A one-dimensional cluster A₃BC with contact forces

The real line holds three bosons A of mass 3, one particle B of mass 2 and one particle C of mass 3. H = Σpᵢ²/2mᵢ + Σgᵢⱼδ(xᵢ − xⱼ) over ten pairs (ħ = 1), where g(AA) = 2, g(AB) = −4, g(AC) = −1 and g(BC) = −2. Is A₃BC stable, and where is the bottom E of its spectrum?

Decimal bounds, including those on the margin of stability, are rounded outwards (lower ones down, upper ones up). Percentages come from the printed bounds.

A pair of reduced mass μ has the cusp exp(−κ|x|), with κ = −μg: κ(AA) = −2 × 3/2 = −3, κ(AB) = 4 × 6/5 = 24/5, κ(AC) = 1 × 3/2 = 3/2 and κ(BC) = 2 × 6/5 = 12/5. So AB is bound at −½ × 24/5 × 4 = −48/5, AC is bound at −½ × 3/2 × 1 = −3/4 and BC is bound at −½ × 12/5 × 2 = −12/5.

Hall–Post: the internal kinetic energy is the sum of the pairs' relative ones with weights (mᵢ + mⱼ)/14, and each weight divides that pair's energy. Dropping the AA repulsion leaves E ≥ −3 × (48/5)/(5/14) − 3 × (3/4)/(3/7) − (12/5)/(5/14) = −9261/100 = −92.6100.

Barta: E is at least the least Hψ/ψ of any positive ψ. The product ψ of the ten cusps cancels every δ, and decays in each gap at the rate a = Σκ of the pairs spanning it. With vᵢ = −∂ᵢ ln ψ/mᵢ, the ten orderings up to reflection have
ordering | a | v | Hψ/ψ = −Σ½mv² | probability
AAABC | 3/10, 33/5, 189/10, 69/10 | −1/10, −21/10, −41/10, 6, 23/10 | −3789/50 | 0.0038
AAACB | 3/10, 33/5, 189/10, 84/5 | −1/10, −21/10, −41/10, 7/10, 42/5 | −5157/50 | 0.0015
AABAC | 3/10, 33/5, 21/5, 69/10 | −1/10, −21/10, 6/5, −9/10, 23/10 | −861/50 | 0.0170
AABCA | 3/10, 33/5, 21/5, 3/10 | −1/10, −21/10, 6/5, 13/10, 1/10 | −531/50 | 0.3904
AACAB | 3/10, 33/5, 15/2, 84/5 | −1/10, −21/10, −3/10, −31/10, 42/5 | −4587/50 | 0.0039
AACBA | 3/10, 33/5, 15/2, 3/10 | −1/10, −21/10, −3/10, 18/5, 1/10 | −987/50 | 0.2186
ABAAC | 3/10, 15/2, 21/5, 69/10 | −1/10, −18/5, 11/10, −9/10, 23/10 | −1197/50 | 0.0149
ABACA | 3/10, 15/2, 21/5, 3/10 | −1/10, −18/5, 11/10, 13/10, 1/10 | −867/50 | 0.3435
ACAAB | 3/10, 21/5, 15/2, 84/5 | −1/10, −13/10, −11/10, −31/10, 42/5 | −4467/50 | 0.0061
BAAAC | 84/5, 15/2, 21/5, 69/10 | −42/5, 31/10, 11/10, −9/10, 23/10 | −4797/50 | 0.0003
The least value, in AAACB, proves E ≥ −5157/50 = −103.1400. The probabilities go as 1/Πa, and averaging with their unrounded values gives E ≤ −16.4443.

The v need not be a gradient. Squaring ∂ᵢ + mᵢvᵢ proves E ≥ −max Σ½mv² whenever the separation speeds of two neighbours, before and after their exchange, add up to at least −2g: −4 for AA, 8 for AB, 2 for AC and 4 for BC. The optimum rounds to this, with v reversed and negated in mirror images.
ordering | v | Σ½mv²
AAABC | 0, −1.19, −3.19, 3.18, 2.26 | 35.1621
AAACB | 0, −0.63, −2.63, −0.01, 4.91 | 35.07895
AABAC | −1.28, −3.28, 0.02, 1.65, 2.88 | 35.12095
AABCA | −1.39, −3.39, 0.68, 1.78, 2.55 | 35.10505
AACAB | 0, −1.71, −0.59, −1.21, 5.3 | 35.19445
AACBA | −0.81, −2.81, −1.01, 1.89, 3.38 | 35.06715
ABAAC | −3.13, −2.39, 2.31, 0.31, 2.1 | 35.17075
ABACA | −3.32, −2.48, 1.45, 1.65, 1.86 | 35.1109
ACAAB | −0.89, −0.79, 0.09, −1.91, 5.25 | 35.1711
BAAAC | −4.69, 2.57, 0.57, −0.95, 0.95 | 35.0983
In AABCA, for instance, AA has 2 × (−2) = −4, AB has 4.07 + 3.93 = 8 with ABACA, BC has 1.1 + 2.9 = 4 with AACBA and CA has 0.77 + 1.23 = 2 with AABAC. Hence E ≥ −35.19445.

For an upper bound, let the rate in a gap depend freely on the two groups that it separates: a = 4.6 for A–A₂BC, 12.8 for B–A₃C, 7.4 for C–A₃B, 10.5 for A₂–ABC, 10.5 for AB–A₂C, 8.5 for AC–A₂B and 16.5 for BC–A₃.
ordering | probability | v | Σ½mv² | contacts Σga
AAABC | 0.0590 | −23/15, −59/30, −2, 4.55, 37/15 | 45.16 | 9.2 + 21 − 66 − 14.8 = −50.6
AAACB | 0.0341 | −23/15, −59/30, −2, 37/30, 6.4 | 58.57 | 9.2 + 21 − 16.5 − 25.6 = −11.9
AABAC | 0.1144 | −23/15, −59/30, 1, 11/30, 37/15 | 19.66 | 9.2 − 42 − 34 − 7.4 = −74.2
AABCA | 0.1841 | −23/15, −59/30, 1, 1.3, 23/15 | 16.39 | 9.2 − 42 − 17 − 4.6 = −54.4
AACAB | 0.0536 | −23/15, −59/30, 0, −23/30, 6.4 | 51.17 | 9.2 − 10.5 − 10.5 − 51.2 = −63
AACBA | 0.1490 | −23/15, −59/30, 0, 2.95, 23/15 | 21.56 | 9.2 − 10.5 − 21 − 18.4 = −40.7
ABAAC | 0.1144 | −23/15, −2.95, 2/3, 11/30, 37/15 | 22.22 | −18.4 − 42 + 17 − 7.4 = −50.8
ABACA | 0.1841 | −23/15, −2.95, 2/3, 1.3, 23/15 | 18.96 | −18.4 − 42 − 8.5 − 4.6 = −73.5
ACAAB | 0.0662 | −23/15, −1.3, −2/3, −23/30, 6.4 | 48.57 | −4.6 − 8.5 + 21 − 51.2 = −43.3
BAAAC | 0.0411 | −6.4, 23/30, 2/3, 11/30, 37/15 | 51.84 | −51.2 + 21 + 17 − 7.4 = −20.6
The unrounded entries give E ≤ −27.1345, and sums of 3, 8 and 24 such functions, with identical particles told apart and then symmetrized, give −28.6200, −29.0639 and −29.2117 (4.3 s).

Against E ≤ −29.2117, relative gaps are 217% for Hall–Post, 253% for Barta and 20% for the unrounded v, whose bound is −35.1289 (30 ms). Dropping the AA repulsion lowers that to −47.547. Uncertified, the optimum's multipliers (and the trial state) give probability 0.109 (0.166) to ABACA, 0.113 (0.158) to AABCA and 0.105 (0.135) to AACBA, the trial state's three likeliest orderings, while ⟨δ⟩ is 0.99 (1.80) for AA, 4.94 (4.32) for AB, 2.74 (3.06) for AC and 4.34 (4.10) for BC.

The same bound on the fragments gives thresholds of at least −26.3448 for A + A₂BC, at least −25.3892 for C + A₃B, at least −19.1131 for AC + A₂B, at least −15.3853 for A₂ + ABC, at least −10.9334 for AB + A₂C, −12/5 for BC + A₃ and at least −1.7208 for B + A₃C. So A₃BC is stable, by at least 2.8669, or about 9.8% of |E|.